Three quarks of masses 3/2, 3/2 and 3 with linear forces alone

In the 3D continuum (ħ = 1), with no exchange symmetry imposed, H = p₁²/3 + p₂²/3 + p₃²/6 + Σ rᵢⱼ. Bound the lowest energy E at zero total momentum.

Final and intermediate bounds are rounded outwards (lower ones down, upper ones up), with their coefficients rounded in the safe direction. Gaps come from the printed numbers.

1. Sharing the kinetic energy. Each of these momenta is conjugate to its pair's separation, and is squared using p₁ + p₂ + p₃ = 0:
k₁₂ = p₁/2 − p₂/2, k₁₂² = p₁²/2 + p₂²/2 − p₃²/4
k₁₃ = 0.6p₁ − 0.4p₃, k₁₃² = 0.6p₁² − 0.24p₂² + 0.4p₃²
k₂₃ = 0.6p₂ − 0.4p₃, k₂₃² = −0.24p₁² + 0.6p₂² + 0.4p₃²
The kinetic energy is at least 62k₁₂²/147 + 50k₁₃²/147 + 50k₂₃²/147, term by term:
p₁²: (1/2)(62/147) + 0.6·(50/147) − 0.24·(50/147) = 1/3
p₂²: (1/2)(62/147) − 0.24·(50/147) + 0.6·(50/147) = 1/3
p₃²: −(1/4)(62/147) + 0.4·(50/147) + 0.4·(50/147) = 1/6

2. The pairs. H is at least the sum of three pair Hamiltonians, each its ak² plus its potential. If φu > 0 and Q = r(h − ε)(φu)/φ ≥ 0, then h ≥ ε, by Barta's inequality. The polynomial u is the series solution of Q = 0, cut off and rounded down.
As 62/147 ≥ 1/2.38, pair 12 is at least h/2.38, with h = −∇² + 2.38r.
ε = 4.05, φ = exp(−2.5r): Q = −ru″ − (2 − 5r)u′ + (5 − 10.3r + 2.38r²)u.
Then u = 1 + 2.5r + 2.45r² + 1.115r³ gives Q ≥ 3.015r³ − 5.6535r⁴ + 2.6537r⁵ ≥ 0, as 5.6535² ≤ 4·3.015·2.6537.
As 50/147 ≥ 1/2.94, pairs 13 and 23 are each at least h/2.94, with h = −∇² + 2.94r.
ε = 4.66, φ = exp(−2.8r): Q = −ru″ − (2 − 5.6r)u′ + (5.6 − 12.5r + 2.94r²)u.
Then u = 1 + 2.8r + 3.14r² + 1.72r³ gives Q ≥ 0.02r + 0.052r² + 7.51r³ − 12.27r⁴ + 5.056r⁵ ≥ 0, as 12.27² ≤ 4·7.51·5.056.
So E ≥ 4.05/2.38 + 4.66/2.94 + 4.66/2.94 ≥ 4.871.

3. A Gaussian. Take ψ = exp(−(2r₁₂² + 3r₁₃² + 3r₂₃²)/2), and read its coefficients as conductances, with Laplacian
L = [5, −2, −3; −2, 5, −3; −3, −3, 6].
With node 3 grounded, its inverse is [5, 2; 2, 5]/21.
The resistances Rᵢⱼ are 6 (12), 5 (13) and 5 (23), over 21. Each component of rᵢⱼ has the variance Rᵢⱼ/2, so ⟨r⟩ = 2√(R/π) and ⟨1/r⟩ = 2/√(πR), while ⟨pᵢ²⟩ = 3Lᵢᵢ/2. The kinetic energy is (3/4)(5/(3/2) + 5/(3/2) + 6/3) = 13/2, and Σ⟨r⟩ = 2(√6 + √5 + √5)/√(21π) ≤ 1.7044.

4. The upper bound. Stretching that state by t gives ⟨H⟩ ≤ 13/(2t²) + 1.7044t. At t = 1.97, E ≤ 5.033.

Result: 4.871 ≤ E ≤ 5.033. The gap is 9.7% of the trial state's kinetic energy, (13/2)/1.97² ≈ 1.67. Exact pair levels, which guided each ε, would give 5.015, and a basis of Gaussians gives 5.022 (both uncertified).

Second case. With no exchange symmetry imposed, H = p₁²/3 + p₂²/3 + p₃²/6 + Σ (rᵢⱼ − 1/(4rᵢⱼ)).

1. Sharing the kinetic energy. As in the last case.

2. The pairs.
As 62/147 ≥ 1/2.38, pair 12 is at least h/2.38, with h = −∇² − 0.595/r + 2.38r.
ε = 3.38, φ = exp(−2.7r): Q = −ru″ − (2 − 5.4r)u′ + (4.805 − 10.67r + 2.38r²)u.
Then u = 1 + 2.402r + 2.307r² + 1.062r³ gives Q ≥ 0.001 + 0.00041r + 0.007395r² + 3.4083r³ − 5.8409r⁴ + 2.5275r⁵ ≥ 0, as 5.8409² ≤ 4·3.4083·2.5275.
As 50/147 ≥ 1/2.94, pairs 13 and 23 are each at least h/2.94, with h = −∇² − 0.735/r + 2.94r.
ε = 3.76, φ = exp(−2.9r): Q = −ru″ − (2 − 5.8r)u′ + (5.065 − 12.17r + 2.94r²)u.
Then u = 1 + 2.53r + 2.55r² + 1.22r³ gives Q ≥ 0.005 + 0.01845r + 0.00565r² + 3.812r³ − 7.351r⁴ + 3.586r⁵ ≥ 0, as 7.351² ≤ 4·3.812·3.586.
So E ≥ 3.38/2.38 + 3.76/2.94 + 3.76/2.94 = 9941/2499 ≥ 3.977.

3. A Gaussian. Take ψ = exp(−(2r₁₂² + 3r₁₃² + 3r₂₃²)/2), and read its coefficients as conductances, with Laplacian
L = [5, −2, −3; −2, 5, −3; −3, −3, 6].
With node 3 grounded, its inverse is [5, 2; 2, 5]/21.
The resistances Rᵢⱼ are 6 (12), 5 (13) and 5 (23), over 21. The kinetic energy is (3/4)(5/(3/2) + 5/(3/2) + 6/3) = 13/2, Σ⟨1/r⟩ = 2√(21/π)·(1/√6 + 1/√5 + 1/√5) ≥ 6.7359, and Σ⟨r⟩ = 2(√6 + √5 + √5)/√(21π) ≤ 1.7044.

4. The upper bound. Stretching that state by t gives ⟨H⟩ ≤ 13/(2t²) + 1.7044t − 1.6839/t. At t = 1.8, E ≤ 4.139.

Result: 3.977 ≤ E ≤ 4.139. The gap is 8.1% of the trial state's kinetic energy, (13/2)/1.8² ≈ 2.01. Exact pair levels would give 4.088, and a basis of Gaussians gives 4.104 (both uncertified).